Casimir inequalities for the spin-(½, 1) Heisenberg dimerized J₁–J₂ chain

Each cell n ∈ ℤ has spins aₙ and bₙ of lengths ½ and 1 (ħ = 1), and

H = Σₙ [−2 aₙ·bₙ + 3 bₙ·aₙ₊₁ + 4 (aₙ·aₙ₊₁ + bₙ·bₙ₊₁)].

Bound the ground-state energy per cell, e, in exact rationals by adding angular momenta.

Bounds and percentage ranges are rounded outwards (lower ends down, upper ends up). The gap and percentages come from the printed bounds.

Averaged over n, let x = ⟨aₙ·bₙ⟩, y = ⟨bₙ·aₙ₊₁⟩, z = ⟨aₙ·aₙ₊₁⟩ and u = ⟨bₙ·bₙ₊₁⟩, so that e = −2x + 3y + 4z + 4u. A block here is two groups of spins, with one coupling inside each and one between them. The pairs in a group of total length A add up to [A(A + 1) − Σs(s + 1)]/2, and groups of lengths A ≥ B have a scalar product in [−B(A + 1), AB]. A block's lowest level is a linear inequality on the means, and a linear program combines these.

Single bonds give x ≤ 1/2, y ≥ −1, z ≥ −3/4 and u ≥ −2, so e ≥ −1 − 3 − 3 − 8 = −15.

Blocks of three spins:
- a₂·(a₁ + b₁) ≥ −½×(3/2 + 1), so y + z ≥ −5/4 (the last optimum had −7/4).
- a₂·(a₁ + a₃) ≥ −½×(1 + 1), so z ≥ −1/2 (was −3/4).
- b₂·(b₁ + b₃) ≥ −1×(2 + 1), so u ≥ −3/2 (was −2).
Then e = −2x + 3(y + z) + z + 4u ≥ −1 − 15/4 − 1/2 − 6 = −45/4 = −11.25. An optimal point is x = 1/2, y = −3/4, z = −1/2, u = −3/2.

Blocks of four spins:
- a₂·(a₁ + b₁ + a₃) ≥ −½×(2 + 1), so y + 2z ≥ −3/2 (was −7/4).
- b₂·(b₁ + a₃ + b₃) ≥ −1×(5/2 + 1), so y + 2u ≥ −7/2 (was −15/4).
Then e = −2x + (y + 2z) + 2(y + 2u) + 2z ≥ −1 − 3/2 − 7 − 1 = −21/2 = −10.5. An optimal point is x = 1/2, y = −1/2, z = −1/2, u = −3/2. Such blocks of five or six gain nothing in x, y, z and u alone.

All two-group blocks of up to six among seven consecutive spins (ordered a₁, b₁, a₂, …), with 12 unknowns, stay at −21/2.

From above, take products of blocks in which two groups at full length are coupled to their least total spin. The projection theorem gives the moments, and a bond between blocks has their product. Periods of 1, 2, 3 and 4 cells were searched.
- Single spins, repeated every two cells: point a₁, b₁ up and a₂, b₂ down. Then x = 1/2, y = −1/2, z = −1/4 and u = −1, so e ≤ −15/2 = −7.5.
- Pairs: nothing lower was found.
- Up to four spins, repeated every four cells: couple a₁ + b₁ + a₃ (spin 2) with a₂ to total spin 3/2, pointing up, so that, for example, ⟨b₁·a₂⟩ = −3/4, ⟨a₁·a₂⟩ = −3/8, ⟨bᶻ₁⟩ = 9/10, ⟨aᶻ₁⟩ = 9/20 and ⟨aᶻ₂⟩ = −3/10; couple b₂ + a₄ + b₄ (spin 5/2) with b₃ to total spin 3/2, pointing down, so that, for example, ⟨b₃·a₄⟩ = −7/10, ⟨b₂·b₃⟩ = −7/5, ⟨aᶻ₄⟩ = −21/50, ⟨bᶻ₂⟩ = −21/25 and ⟨bᶻ₃⟩ = 3/5. Then x = (2×1/2 + 63/250 + 27/100)/4 = 761/2000, y = (−3/4 − 2×189/500 − 7/10)/4 = −1103/2000, z = (−2×3/8 − 2×189/1000)/4 = −141/500 and u = (−2×189/250 − 2×7/5)/4 = −539/500, so e ≤ −15711/2000 = −7.8555.

Numerically, weighted clusters of 10 spins certify e ≥ −9.719 (2 s for the best cluster tried), and a matrix-product state of bond dimension 32 certifies e ≤ −9.515 (0.9 s). The gap between the rational bounds −21/2 and −15711/2000 is 2.64, about 28% of |e| ≈ 9.515. By the numerical bounds, the rational lower bound's own error is 29 to 38% of that gap.

The matrix-product state has x = 0.463, y = −0.656, z = −0.357 and u = −1.298 (uncertified). Its excess over −21/2 is the sum of each inequality's slack times its multiplier:

inequality | slack | multiplier | product
x ≤ 1/2 | 0.037 | 2 | 0.074
y + 2z ≥ −3/2 | 0.130 | 1 | 0.130
y + 2u ≥ −7/2 | 0.248 | 2 | 0.496
z ≥ −1/2 | 0.143 | 2 | 0.286

These products, from the rounded means, add up to 0.986.

With coupling J on the z and u bonds, e = −2x + 3y + Jz + Ju. The inequalities above give:

J | optimal x, y, z, u | e ≥
0 to 3 | 1/2, −1, −1/4, −5/4 | −4 − (3/2)J
3 to 12 | 1/2, −1/2, −1/2, −3/2 | −5/2 − 2J